Building the Kantorovich potential of four electrons on 9 sites of a square lattice

A finite lattice model has four electrons, at most one per site. The sites are A (0,0), B (1,0), C (2,0), D (3,0), E (0,1), F (1,1), G (2,1), H (1,2), J (2,2):

  A B C D
  E F G
    H J

The softened Coulomb pair energy 300/√(r² + 4) is rounded to w = 134, 122, 106, 100, 87, 83, 80 at squared distances r² = 1, 2, 4, 5, 8, 9, 10. The mean occupations are ρ = A 0.45, B 0.35, C 0.3, D 0.2, E 0.65, F 0.5, G 0.4, H 0.65, J 0.5. A plan is a mixture of configurations (lists of occupied sites) with these means, and V is the least mean repulsion of any plan. No quantum state with these occupations has less.

The pair energies are
    B   C   D   E   F   G   H   J
A 134 106  83 134 122 100 100  87
B     134 106 122 134 122 106 100
C         134 100 122 134 100 106
D              80 100 122  87 100
E                 134 106 122 100
F                     134 134 122
G                         122 134
H                             134

Given any potential u on the sites, call a configuration's repulsion minus its sum of u its net energy. If c is the lowest of the 126 net energies, averaging gives V ≥ c + Σ u_i ρ_i. Start from the Hartree potential Σ_{j≠i} w_ij ρ_j, rounded: u = A 392, B 436, C 419, D 372, E 388, F 447, G 435, H 392, J 393. The lowest is ADFJ, with c = 614 − 392 − 372 − 447 − 393 = −990, so V ≥ −990 + 1630.1 = 640.1.

If every lowest configuration has at most k electrons in a set S, but ρ(S) > k, raising u on S by δ gains δ(ρ(S) − k), until a fuller configuration ties. Each step scans many sets for an S with a large gain. It lists the configurations that are lowest, then one that ties with them soonest and its present net energy.
1. S = EFGHJ has ρ = 2.7 but gets 2 from ADFJ. AFGJ has 3 there, at 699 − 392 − 447 − 435 − 393 = −968, so δ = 22. Now u = (392, 436, 419, 372, 410, 469, 457, 414, 415), c = −1034, V ≥ 655.5.
2. S = AEH has ρ = 1.75 but gets 1 from ADFJ, AFGJ, BEGJ. ADFH has 2 there, at 626 − 392 − 372 − 469 − 414 = −1021, so δ = 13. Now u = (405, 436, 419, 372, 423, 469, 457, 427, 415), c = −1047, V ≥ 665.25.
3. S = HJ has ρ = 1.15 but gets 1 from ADFH, ADFJ, ADGH, AFGJ, BEGJ. ACHJ has 2 there, at 633 − 405 − 419 − 427 − 415 = −1033, so δ = 14. Now u = (405, 436, 419, 372, 423, 469, 457, 441, 429), c = −1061, V ≥ 667.35.
4. S = BCEFH has ρ = 2.45 but gets at most 2 from ACHJ, ADFH, ADFJ, ADGH, AFGJ, BEGJ. BEGH has 3 there, at 700 − 436 − 423 − 457 − 441 = −1057, so δ = 4. Now u = (405, 440, 423, 372, 427, 473, 457, 445, 429), c = −1069, V ≥ 669.15.
5. S = AE has ρ = 1.1 but gets 1 from ACHJ, ADFH, BEGH, BEGJ. AEGJ has 2 there, at 661 − 405 − 427 − 457 − 429 = −1057, so δ = 12. Now u = (417, 440, 423, 372, 439, 473, 457, 445, 429), c = −1081, V ≥ 670.35.
6. S = ABEFHJ has ρ = 3.1 but gets 3 from ACHJ, ADFH, AEGJ, BEGH, BEGJ. ABHJ has 4 there, at 661 − 417 − 440 − 445 − 429 = −1070, so δ = 11. Now u = (428, 451, 423, 372, 450, 484, 457, 456, 440), c = −1114, V ≥ 671.45.
7. S = EFHJ has ρ = 2.3 but gets 2 from ABHJ, ACHJ, ADFH, AEGJ, BEGH, BEGJ. BEFJ has 3 there, at 712 − 451 − 450 − 484 − 440 = −1113, so δ = 1. Now u = (428, 451, 423, 372, 451, 485, 457, 457, 441), c = −1116, V ≥ 671.75.
8. S = FGHJ has ρ = 2.05 but gets 2 from ABHJ, ACHJ, ADFH, AEGJ, BEFJ, BEGH, BEGJ, BEHJ, CEFJ. AFGH has 3 there, at 712 − 428 − 485 − 457 − 457 = −1115, so δ = 1. Now u = (428, 451, 423, 372, 451, 486, 458, 458, 442), c = −1118, V ≥ 671.8.

The lowest configurations can now be mixed into ρ, and such a plan attains the bound:
probability | configuration | repulsion | sum of u
0.25 | BEGH | 122 + 122 + 106 + 106 + 122 + 122 = 700 | 1818
0.25 | CEFJ | 100 + 122 + 106 + 134 + 100 + 122 = 684 | 1802
0.2 | ADFH | 83 + 122 + 100 + 100 + 87 + 134 = 626 | 1744
0.1 | AEGJ | 134 + 100 + 87 + 106 + 100 + 134 = 661 | 1779
0.05 | ABHJ | 134 + 100 + 87 + 106 + 100 + 134 = 661 | 1779
0.05 | ACHJ | 106 + 100 + 87 + 100 + 106 + 134 = 633 | 1751
0.05 | AFGH | 122 + 100 + 100 + 134 + 134 + 122 = 712 | 1830
0.05 | BEHJ | 122 + 106 + 100 + 122 + 100 + 134 = 684 | 1802
Hence V = 0.25·700 + 0.25·684 + 0.2·626 + 0.1·661 + 0.05·661 + 0.05·633 + 0.05·712 + 0.05·684 = 671.8, which is 142.81 below the mean field, Σ_{i<j} w_ij ρ_i ρ_j = 814.61. Relative to that 142.81, the gap was 22% initially, 4.6% after step 2, 1.9% after step 4, 0.25% after step 6 and 0.035% after step 7.

An error in the potential leaves the bound valid, at this price:
change | a lowest configuration | change in c | change in Σ u_i ρ_i | loss
u_E + 5 | AEGJ | −5 | 3.25 | 1.75
u_E − 5 | ABHJ | 0 | −3.25 | 3.25
u_F + 5 | ADFH | −5 | 2.5 | 2.5
u_F − 5 | ABHJ | 0 | −2.5 | 2.5
u_A + 5 | ABHJ | −5 | 2.25 | 2.75
u_A − 5 | BEFJ | 0 | −2.25 | 2.25
u_B + 5 | ABHJ | −5 | 1.75 | 3.25
u_B − 5 | ACHJ | 0 | −1.75 | 1.75